A donor in a parabolic well

The confinement has ω_z = 0.5. In effective atomic units and without spin, H = ½p² + 0.125z² − 1/r. Enclose E, the second level with L_z = m = 0 and even parity under z → −z, in the 3D continuum.

Bounds, including intermediate ones, are rounded outwards (lower ones down, upper ones up). Gaps and percentages come from the printed numbers.

Expanded, H = H₀ − 1/r with H₀ = ½p² + 0.125z². Its spectrum in the sector starts at E₀ = 0.5·0.5 = 0.25.

Dropping the harmonic terms leaves the Coulomb level n = 2, so E ≥ −1/8. Giving 0.36p² to the attraction puts its level n = 2 at −0.125/0.72. Then H₀ − 0.36p² starts at 0.25·√0.28 ≥ 0.1322. Together, E ≥ −0.0415.

To prove E ≥ ε, show that H − ε has at most one negative eigenvalue. For a share t of the kinetic energy, write H − ε = [t(p² + λ²)/2 − 1/r] + W. The bracket is diagonal in the Sturmians, which are Coulomb functions with the common exponent λ and ⟨1/r⟩ = 1. Its entries are tλn − 1, with n = radial nodes + ℓ + 1, so only the first few are negative. If W ≥ 0, then W ≥ WP(PWP)⁻¹PW for any projector P (Aronszajn), and with P on a few Sturmians that leaves a finite matrix. For one function φ, with w = ⟨s, Wφ⟩ on each Sturmian s, the determinant changes sign, so that one negative eigenvalue is lifted, if ⟨φ, Wφ⟩ + Σw²/(tλn − 1) < 0. Sturmians left out of a table have w = 0.

Take t = 0.66, λ = 0.7 and ε = −0.02. Then H₀ − 0.33p² starts at 0.25·√0.34 ≥ 0.14577. That is at least ε + tλ²/2 = 0.1417, so W ≥ 0. For the single Sturmian φ with nℓ = 2s,
  Wφ = [0.476/r − 0.225 + 0.125z²]φ.
The table has each operator's element between s and φ at λ = 1. By scaling, w is their sum with the weights −0.225/0.7 ≈ −0.32143 and 0.125/0.7³ ≈ 0.36443, plus 0.476 for s = φ.
s (nℓ) | overlap | z² | w | tλn − 1 | w²/(tλn − 1)
1s | −√2/2 | −3√2/2 | −0.5458 | −0.538 | −0.5537
2s | 2 | 7 | 2.384 | −0.076 | −74.78
3s | −√6/2 | −4√6 | −3.177 | 0.386 | 26.15
3d | 0 | −5√3 | −3.156 | 0.386 | 25.80
4s | 0 | 9√2/2 | 2.319 | 0.848 | 6.342
4d | 0 | 6√2 | 3.092 | 0.848 | 11.27
5s | 0 | −√10/2 | −0.5762 | 1.31 | 0.2534
5d | 0 | −√7 | −0.9642 | 1.31 | 0.7097
The last column and ⟨φ, Wφ⟩ = 2.384 add up to −2.4 < 0. That lifts one of the two negative eigenvalues, so E ≥ −0.02.

Now P takes all Sturmians with n ≤ N. The upper bound is Rayleigh–Ritz's in the same shells, with its own λ, and both are checked in interval arithmetic.
N | functions | λ | t | lower | upper | gap/binding | seconds, given λ
2 | 2 | 0.95 | 0.37 | 0.031 | 0.56 | 3.6 | 0.01
3 | 4 | 0.8 | 0.42 | 0.055 | 0.25 | 1.3 | 0.01
5 | 9 | 1 | 0.27 | 0.078 | 0.147 | 0.47 | 0.01
7 | 16 | 1.2 | 0.19 | 0.088 | 0.118 | 0.20 | 0.02
10 | 30 | 1.2 | 0.18 | 0.0966 | 0.1086 | 0.082 | 0.02
14 | 56 | 1.5 | 0.118 | 0.1008 | 0.10374 | 0.020 | 0.03
20 | 110 | 1.5 | 0.117 | 0.10252 | 0.102858 | 0.0023 | 0.07
28 | 210 | 2 | 0.069 | 0.102780 | 0.1027958 | 1.1e-4 | 0.09
40 | 420 | 2 | 0.069 | 0.10279377 | 0.102793933 | 1.1e-6 | 0.3
51 | 676 | 2.5 | 0.045 | 0.1027939191 | 0.1027939214 | 1.6e-8 | 1
The binding energy obeys 0.1472060786 ≤ E₀ − E ≤ 0.1472060809, and relative gaps use its lower end. The earlier lower bounds fall short of the best upper one by 155% (free atom), 98.0% (shared kinetic energy) and 83% (one-function projection).

Keeping only the lowest angular momenta, at N = 28 and the same λ, with t searched afresh:
max ℓ | its weight in ψ at N = 51 (uncertified) | lower | upper
0 | 0.5159 | −0.10 | 0.45
2 | 0.3269 | 0.043 | 0.21
4 | 0.1090 | 0.077 | 0.140
6 | 0.0332 | 0.086 | 0.118
8 | 0.0102 | 0.0936 | 0.1085

The best Ritz function's moments (uncertified) are ⟨1/r⟩ ≈ 0.276, ⟨x² + y²⟩ ≈ 30.8 and ⟨z²⟩ ≈ 0.962.

Other levels, bounded the same way:
sector | level | lower | upper | level − E ≥ | ≤
m = 0, odd in z | 1 | 0.39816 | 0.39817 | 0.29536 | 0.29538
m = 1, even in z | 1 | 0.06633 | 0.06634 | −0.03647 | −0.03645
m = 1, odd in z | 1 | 0.59893 | 0.59895 | 0.49613 | 0.49616
m = 0, even in z | 1 | −0.41156 | −0.41155 | −0.51436 | −0.51434

Varying a factor on the confining frequencies:
factor | E₀ | binding at least | at most
0.3 | 0.075 | 0.13967 | 0.13968
0.7 | 0.175 | 0.14412 | 0.14413
1 | 0.25 | 0.14720 | 0.14721
1.4 | 0.35 | 0.15059 | 0.15060